The best order of 5 unequal screened charges in a linear harmonic trap

5 classical particles move on the x axis: 2 of kind A (charge q = 1, trap energy 1.5x²), 1 of kind B (charge q = 3, trap energy 2x²), 1 of kind C (charge q = 4, trap energy x²) and 1 of kind D (charge q = 4, trap energy 1.5x²). A pair at distance r adds qq′ exp(−r)/r. Find the order in the ground state, and enclose its energy E₀.

Bounds, including the cost of other orders, are rounded outwards (lower ones down, upper ones up), and the closest rival's energy down and its slack up. Percentages come from the printed bounds.

Clusters first. Write each trap energy as kx²/2. The k total 15, so Lagrange's identity bounds the trap energy below by Σ_pairs kk′r²/30, and each pair can be minimized alone.
pair | number | energy | best r | minimum
AA | 1 | (3/10)r² + exp(−r)/r | 1.06 | 0.6639
AB | 2 | (2/5)r² + 3 exp(−r)/r | 1.324 | 1.3041
AC | 2 | (1/5)r² + 4 exp(−r)/r | 1.702 | 1.0078
AD | 2 | (3/10)r² + 4 exp(−r)/r | 1.538 | 1.2683
BC | 1 | (4/15)r² + 12 exp(−r)/r | 2.062 | 1.8741
BD | 1 | (2/5)r² + 12 exp(−r)/r | 1.876 | 2.3877
CD | 1 | (1/5)r² + 16 exp(−r)/r | 2.342 | 1.7538
So E₀ ≥ 13.83. The sum of a triple's three such pair energies has the minimum (certified as below) AAB 3.810 (×1), AAC 3.016 (×1), AAD 3.650 (×1), BAC 4.546 (×2), BAD 5.462 (×2), CAD 4.295 (×2), CBD 6.954 (×1). Each pair lies in 3 triples, and dividing the total by 3 gives E₀ ≥ 15.34. The 5 clusters of 4, divided by 3, give 16.84.

In a fixed order each pair energy is convex in x′ − x, so it lies above its tangent at trial positions, a constant force qq′ e⁻ʳ(1 + r)/r². The particles then decouple. With G the net force on one from the others, minimizing kx²/2 − Gx gives E ≥ E_trial − Σ (kx − G)²/(2k) for that whole order. Take CBAAD at −2.08, −0.67, 0.08, 0.6, 1.6. For each later particle, a row gives the distance, the pair energy and the force on that particle.
C₁ | 1.41, 2.0778, 3.551 | 2.16, 0.2136, 0.312 | 2.68, 0.1023, 0.141 | 3.68, 0.1097, 0.139
B₂ | 0.75, 1.8895, 4.409 | 1.27, 0.6634, 1.186 | 2.27, 0.5461, 0.787
A₃ | 0.52, 1.1433, 3.342 | 1.52, 0.5756, 0.954
A₄ | 1, 1.4715, 2.943
particle | G | kx | slack
C₁ | −4.143 | −4.16 | 7.2×10⁻⁵
B₂ | −2.831 | −2.68 | 0.0029
A₃ | 0.425 | 0.24 | 0.0057
A₄ | 1.726 | 1.8 | 0.00091
D₅ | 4.823 | 4.8 | 8.8×10⁻⁵
The rows' pair energies sum to 2.5034 + 3.099 + 1.7189 + 1.4715, and the trap adds 9.6138. The minimum for CBAAD is therefore in [18.3969, 18.4066].

trial for CBAAD | lower | upper | gap/E₀
equal spacing 0.9 from −1.9, matched to the equilibrium | −19 | 22 | 223%
equilibrium rounded to 0.1 | 18.22 | 18.43 | 1.1%
equilibrium rounded to 0.01 | 18.3969 | 18.4066 | 0.053%
equilibrium rounded to 0.001 | 18.405813 | 18.405893 | 0.00043%
Measured from the final upper bound, the cluster bounds leave 25%, 17% and 8.5%.

The closest rival, CAABD, taken at −1.92, −0.8, −0.28, 0.46, 1.75, has the unbalanced forces 0.069, −0.118, 0.009, 0.037, −0.006, so it can't go below its energy less its slack, 18.691 − 0.004 = 18.687. Certifying all 30 orders (up to reflection) at their equilibria, in interval arithmetic, took 0.04 s. The table has the lowest 14 and the highest two.
rank | order | spacings | E, at least
1 | CBAAD | 1.41, 0.76, 0.52, 1.00 | 18.405885
2 | CAABD | 1.11, 0.52, 0.74, 1.29 | 18.691
3 | CABAD | 1.13, 0.76, 0.75, 1.01 | 18.805
4 | BAADC | 0.84, 0.51, 0.85, 1.48 | 20.00
5 | BDAAC | 1.17, 0.81, 0.52, 1.11 | 20.82
6 | BADAC | 0.84, 0.81, 0.82, 1.12 | 21.00
7 | ADABC | 0.83, 0.85, 0.76, 1.40 | 21.41
8 | ABADC | 0.78, 0.76, 0.86, 1.47 | 21.44
9 | BAACD | 0.83, 0.50, 0.83, 1.33 | 22.06
10 | ADBAC | 0.82, 1.12, 0.74, 1.12 | 22.08
11 | AABDC | 0.56, 0.71, 1.13, 1.46 | 22.21
12 | BCAAD | 1.14, 0.81, 0.50, 0.99 | 22.40
13 | ABDAC | 0.76, 1.09, 0.81, 1.12 | 22.71
14 | AADBC | 0.55, 0.77, 1.11, 1.39 | 22.80
29 | ABDCA | 0.74, 1.07, 1.20, 0.76 | 27.91
30 | ABCDA | 0.74, 1.05, 1.17, 0.78 | 28.67
The first equilibrium's energy is at most 18.405886. So 18.405885 ≤ E₀ ≤ 18.405886, and the ground state is CBAAD. Any inequivalent order costs at least 0.28 more, about 1.5% of E₀.